Certified correlations of the spin-½ Heisenberg chain of linked pentagons

Each cell n ∈ ℤ has spins aₙ, bₙ, cₙ, dₙ and fₙ of length ½ (ħ = 1), and

H = Σₙ [aₙ·bₙ + bₙ·dₙ + dₙ·fₙ + aₙ·cₙ + cₙ·fₙ + fₙ·aₙ₊₁].

Bound the mean of O = bₙ·dₙ, averaged over n, in every ground state, and then other correlations.

Bounds, including those on probabilities, are rounded outwards (lower ones down, upper ones up). Widths and probabilities come from the printed bounds.

The spectrum of O runs from −0.75 to 0.25. A matrix-product state of bond dimension χ = 48 has energy at most U = −2.2081 per cell. A ground state of H is a trial state for H + tΣₙO, so if that operator's energy is at least L(t), then t⟨O⟩ ≥ L(t) − U.

For t = −0.5, that operator is the sum of the translates of

K = a₂·b₂ + 0.5 b₂·d₂ + d₂·f₂ + a₂·c₂ + c₂·f₂ + 0.5 f₁·a₂ + 0.5 f₂·a₃.

The sectors of K begin at −2.028 for total spin ½, −2.032 for 3/2, −0.596 for 5/2 and 1.375 for 7/2. So ⟨O⟩ ≤ (−2.032 + 2.2081)/(−0.5) ≤ −0.352.

Averaged over translations, any state's density matrix on the consecutive sites c₁, d₁, f₁, a₂, b₂, c₂, d₂, f₂, a₃, b₃, c₃ (written c₁…c₃) has equal marginals on its first and last six spins. Minimizing the energy over all such matrices, at round values of t picked with hindsight from the optimization below, gives:

t | L(t) | ⟨O⟩
−0.5 | −2.017 | ≤ −0.382
−0.2 | −2.1027 | ≤ −0.527
−0.1 | −2.1673 | ≤ −0.408
1 | −2.950 | ≥ −0.742
2 | −3.682 | ≥ −0.737
5 | −5.907 | ≥ −0.740

With t optimized for each side, and shown rounded, the interval closes as follows. Each row rests on separate certificates, which are not printed. At infinite t, H drops out, which leaves a bound on O alone, such as an end of its spectrum. Widths are fractions of the operator's spectral range.

best cluster tried of each length, by L(0) | L(0) | best t (lower, upper) | ⟨O⟩ | width | time
a₁…a₂ | −2.50001 | ∞, −0.559 | −0.75 to −0.132 | 62% | 0.04 s
f₁…a₃ | −2.294 | 6.2, −0.464 | −0.747 to −0.362 | 39% | 0.06 s
a₁…c₂ | −2.270 | 5.8, −0.32 | −0.746 to −0.396 | 35% | 0.08 s
c₁…a₃ | −2.264 | 5.5, −0.319 | −0.746 to −0.446 | 30% | 0.2 s
a₁…f₂ | −2.262 | 5.4, −0.314 | −0.746 to −0.459 | 29% | 0.5 s
c₁…c₃ | −2.236 | 2.1, −0.253 | −0.737 to −0.538 | 20% | 2 s

Without any U, c₁…c₃ allows −0.75 to 0.25; with U = −1.181 (χ = 1), −0.75 to 0.25; with U = −1.91 (χ = 2), −0.75 to 0.164; with U = −2.17 (χ = 4), −0.747 to −0.403; with U = −2.2042 (χ = 8), −0.739 to −0.523.

The same method bounds other means. The last two columns, from the density matrix that gives L(0) and from the trial state, are uncertified.

operator | spectral range | proved on c₁…c₃ | width | at L(0) | trial state
aₙ·bₙ | 1 | −0.298 to −0.001 | 30% | −0.134 | −0.147
bₙ·dₙ | 1 | −0.737 to −0.538 | 20% | −0.690 | −0.682
aₙ·cₙ | 1 | −0.532 to −0.288 | 24% | −0.418 | −0.397
fₙ·aₙ₊₁ | 1 | −0.528 to −0.352 | 18% | −0.441 | −0.439
bₙ·cₙ | 1 | −0.132 to 0.097 | 23% | −0.011 | −0.010
dₙ·aₙ₊₁ | 1 | −0.057 to 0.175 | 23% | 0.072 | 0.082
aₙ·dₙ | 1 | 0.006 to 0.184 | 18% | 0.107 | 0.113
cₙ·aₙ₊₁ | 1 | 0.080 to 0.235 | 16% | 0.179 | 0.165
dₙ·bₙ₊₁ | 1 | −0.257 to 0.097 | 35% | −0.045 | −0.029

These averages over n have consequences. The spins bₙ and dₙ are entangled for at least some n, as −0.538 < −0.25, the limit for separable states, and form a singlet with mean probability 78.8 to 98.7%. The spins aₙ and cₙ are entangled for at least some n, as −0.288 < −0.25, and form a singlet with mean probability 53.8 to 78.2%. The spins fₙ and aₙ₊₁ are entangled for at least some n, as −0.352 < −0.25, and form a singlet with mean probability 60.2 to 77.8%. The signs of ⟨bₙ·cₙ⟩, ⟨dₙ·aₙ₊₁⟩ and ⟨dₙ·bₙ₊₁⟩ stay open.